Si–H stretches of 1,1,1,2-tetrachlorodisilane with 4 quanta

In 1,1,1,2-tetrachlorodisilane (SMILES Cl[SiH2][Si](Cl)(Cl)Cl), take 2 Si–H bonds that share their Si atom, and no other motion. With Δrᵢ a bond's extension and Morse parameters a = 1.48 Å⁻¹, let xᵢ = aᵢΔrᵢ ∈ ℝ, pᵢ = −i∂/∂xᵢ and yᵢ = 1 − exp(−xᵢ). Masses, angles and B3LYP/def2-SVP force constants, rounded, give in cm⁻¹

H = 38(p₁² + p₂²) − 0.92p₁p₂ + 33300(y₁² + y₂²) + 430y₁y₂.

With eigenvalues E₀ ≤ E₁ ≤ … counted by multiplicity, enclose the cluster E₁₀ to E₁₄, in which the bonds share 4 quanta. All claims are about this model, not about experiment.

Bounds, including derived ones and the highest Ritz value, are rounded outwards (lower ones down, upper ones up), and the fraction paid for each cross term is rounded up. Percentages come from the printed numbers.

Uncoupled, the Morse levels are 2249.800(v + ½) − 38(v + ½)². In products of those states the cluster's diagonal energies are 10471.1 for |40⟩, |04⟩; 10700.6 for |31⟩, |13⟩; 10777.1 for |22⟩. Moving one quantum gives elements such as ⟨40|H|31⟩ = −11.1 and ⟨31|H|22⟩ = −13.6; for harmonic bonds 1 and 2 with a single quantum it would be −0.46·29.60 + 215/29.60 = −6.4, where 29.60 is √(33300/38). The eigenvalues of this block are the usual local-mode estimate, and are not bounds.

To count levels, pay for each cross term out of its two squares (2|ab| ≤ a² + b²). That leaves 0.987 of the pᵢ² terms and 0.993 of the yᵢ² terms, so H is at least a sum of Morse oscillators with levels 2227.292(v + ½) − 37.506(v + ½)². It gives E₁₀ ≥ 10367.5, which is 103 too low. But it has just 15 states with at most 4 quanta, and the lowest of the others, |05⟩, proves E₁₅ ≥ 12219.8.

That is 1438 above the highest Ritz value in those 15 products, 10781.99, so Temple's inequality, with that Ritz vector's variance, gives E₁₄ ≥ 10779.64. For the other levels it would divide by spacings inside the cluster. Lehmann's method needs only the outer gap: if (H − λ)(H − 12219.8) is negative on a j-dimensional space, then E_(15−j) > λ. The table gives the distance between Lehmann's and Ritz's bounds before rounding (but with their floating-point margins), for three levels and for the widest in the cluster, which is also given relative to the cluster's spread of 311.

quanta in the basis | functions | E₀ | E₁₀ | E₁₄ | widest | widest/spread | time
≤ 4 | 15 | 1.3×10⁻⁵ | 1.1 | 2.3 | 2.3 | 0.74% | 20 ms
≤ 6 | 28 | 2.2×10⁻⁷ | 0.16 | 0.24 | 0.34 | 0.11% | 30 ms
≤ 8 | 45 | 1.5×10⁻⁷ | 0.0029 | 0.0033 | 0.0055 | 0.0018% | 40 ms
≤ 10 | 66 | 1.8×10⁻⁷ | 8.9×10⁻⁵ | 6.7×10⁻⁵ | 0.00010 | 3.2×10⁻⁵% | 40 ms

The best enclosures are 2230.82715 ≤ E₀ ≤ 2230.82716 and the following. The last column is the Ritz state's weight on products with all quanta in one bond, uncertified.

level | enclosure | block's eigenvalue | which is | weight
E₁₀ | [10470.0975, 10470.0977] | 10470.557 | too high | 1.00
E₁₁ | [10470.1138, 10470.1140] | 10470.574 | too high | 1.00
E₁₂ | [10695.5141, 10695.5143] | 10695.982 | too high | 0.002
E₁₃ | [10701.2337, 10701.2338] | 10701.695 | too high | 0.002
E₁₄ | [10781.1664, 10781.1666] | 10781.620 | too high | 4×10⁻⁵

The same calculation encloses the lower clusters. The lowest 2 levels of a cluster span [12.069, 12.070] with 1 quantum, [2.1660, 2.1661] with 2, [0.20424, 0.20426] with 3 and [0.01610, 0.01650] with 4. So for these Si–H bonds the span provably shrinks from 1 to 4 quanta.

Gaps and ratios use the printed bounds unless stated. Intermediate decimals and uncertified values are each rounded from full precision.